Vibrational levels v = 0 to 5 of ⁹Be⁶³Cu

The ²Σ⁺ state of ⁹Be⁶³Cu, not rotating and with electron spin ignored, is modelled in cm⁻¹ on the whole line by

H = −4.191 d²/dx² + V, V = 12070y² + 700y³ − 400y⁴ − 600y⁵, y = 1 − e⁻ˣ < 1.

Here x = 1.4(r − 2.112) for a bond length r in Å, and the reduced mass 7.8832 u gives the kinetic coefficient K = 4.191. V was fitted to B3LYP/def2-TZVPP energies from 1.78 to 2.72 Å (rms error 2 cm⁻¹ about its unrounded minimum) and made to keep a single well outside that range; the rounded numbers define H.

Enclose the eigenvalues E₀ < … < E₅. Could a single Morse curve have these 6 levels? All claims are about this model, not about experiment.

Bounds, including derived ones and any figure marked "at least", are rounded outwards (lower ones down, upper ones up). Unless stated otherwise, widths and differences come from the printed numbers.

A lower bound on E₅ from a trial function needs one on E₆ first. The Morse curve M = 11670(y + 0.0045)² − 7 lies under V, since V − M ≈ 6.764 − 105y + 400y² + 700y³ − 400y⁴ − 600y⁵ is never negative for y ≤ 1 (Sturm's theorem). Its levels, 444.2978(v + ½) − 4.191(v + ½)² − 7, are lower bounds by the min–max principle: E₀ ≥ 214.1, E₁ ≥ 650.0, E₂ ≥ 1077.5, E₃ ≥ 1496.7, E₄ ≥ 1907.4, E₅ ≥ 2309.8 and E₆ ≥ 2703.8.

As trial functions take φ_v = exp(−(53.26 − v)x − 53.6e⁻ˣ) L_v^(106.52 − 2v)(107.2e⁻ˣ), with L a Laguerre polynomial. They are the eigenfunctions of a Morse curve close to 12041(y + 0.00299)², and their mean energies ε and variances σ² are rational. Kato's inequalities, ε − σ²/(β − ε) ≤ E_v ≤ ε + σ²/(ε − α) for E_(v−1) ≤ α < ε < β ≤ E_(v+1), pass each level's best bound so far to its neighbour. Going down, the first step is 2349.9429 − 114.87/(2703.8 − 2349.9429) for E₅. Going up from E₀ ≤ 223.875, the first step is 665.4987 + 55.700/441.6237 for E₁.

v | ε | σ² | lower | upper
0 | 223.8742 | 28.13 | 223.810 | 223.875
1 | 665.4987 | 55.700 | 665.370 | 665.625
2 | 1098.9747 | 49.987 | 1098.857 | 1099.091
3 | 1524.2438 | 45.056 | 1524.135 | 1524.350
4 | 1941.2506 | 62.637 | 1941.097 | 1941.401
5 | 2349.9429 | 114.87 | 2349.618 | 2350.225

Lehmann's method uses all functions at once: if (H − λ)(H − 2703.8) is negative on a j-dimensional space, at least j levels lie between λ and 2703.8, and as at most 6 lie below that, E_(6−j) > λ. Take exp(−(48.26 + k)x − 53.6e⁻ˣ) for k = 0, …, N − 1, which span φ₀ to φ₅ at N = 6. With Ritz values from above, the widths, in parts per million of the fundamental (441.7 cm⁻¹), are as follows. The first row is the table above, and the others are taken before rounding. Only the first row's time includes optimizing the exponents.

functions | E₀ | E₁ | E₂ | E₃ | E₄ | E₅ | time
one each | 150 | 580 | 530 | 490 | 690 | 1400 | 600 ms
N = 6 | 0.019 | 0.93 | 14 | 62 | 160 | 640 | 7 ms
N = 10 | <0.001 | <0.001 | <0.001 | <0.001 | 0.0030 | 1.5 | 10 ms
N = 14 | <0.001 | <0.001 | <0.001 | <0.001 | <0.001 | <0.001 | 10 ms

Combining the same 6 functions divides the width by 7900 for E₀, and by 2.2 for E₅. For v = 1 and 2, ε is provably below E_v (by up to 0.016), so the mean alone would have been a false upper bound. The best of these enclosures for ⁹Be⁶³Cu, rounded outwards, are:

v | E_v | E_v − 2E_(v−1) + E_(v−2)
0 | [223.81472, 223.81473] | –
1 | [665.49952, 665.49953] | –
2 | [1098.99113, 1098.99114] | [−8.19321, −8.19317]
3 | [1524.24371, 1524.24372] | [−8.23905, −8.23901]
4 | [1941.21243, 1941.21244] | [−8.28388, −8.28384]
5 | [2349.85367, 2349.85368] | [−8.32750, −8.32746]

A Morse spectrum has equal second differences, so these levels are not one. Extrapolating it from the lowest three gives 10E₂ − 15E₁ + 6E₀ for v = 5. That lies in [2350.30667, 2350.30698], and is too high by at least 0.45 cm⁻¹.

Gaps and ratios use the printed bounds unless stated. Intermediate decimals and uncertified values are each rounded from full precision.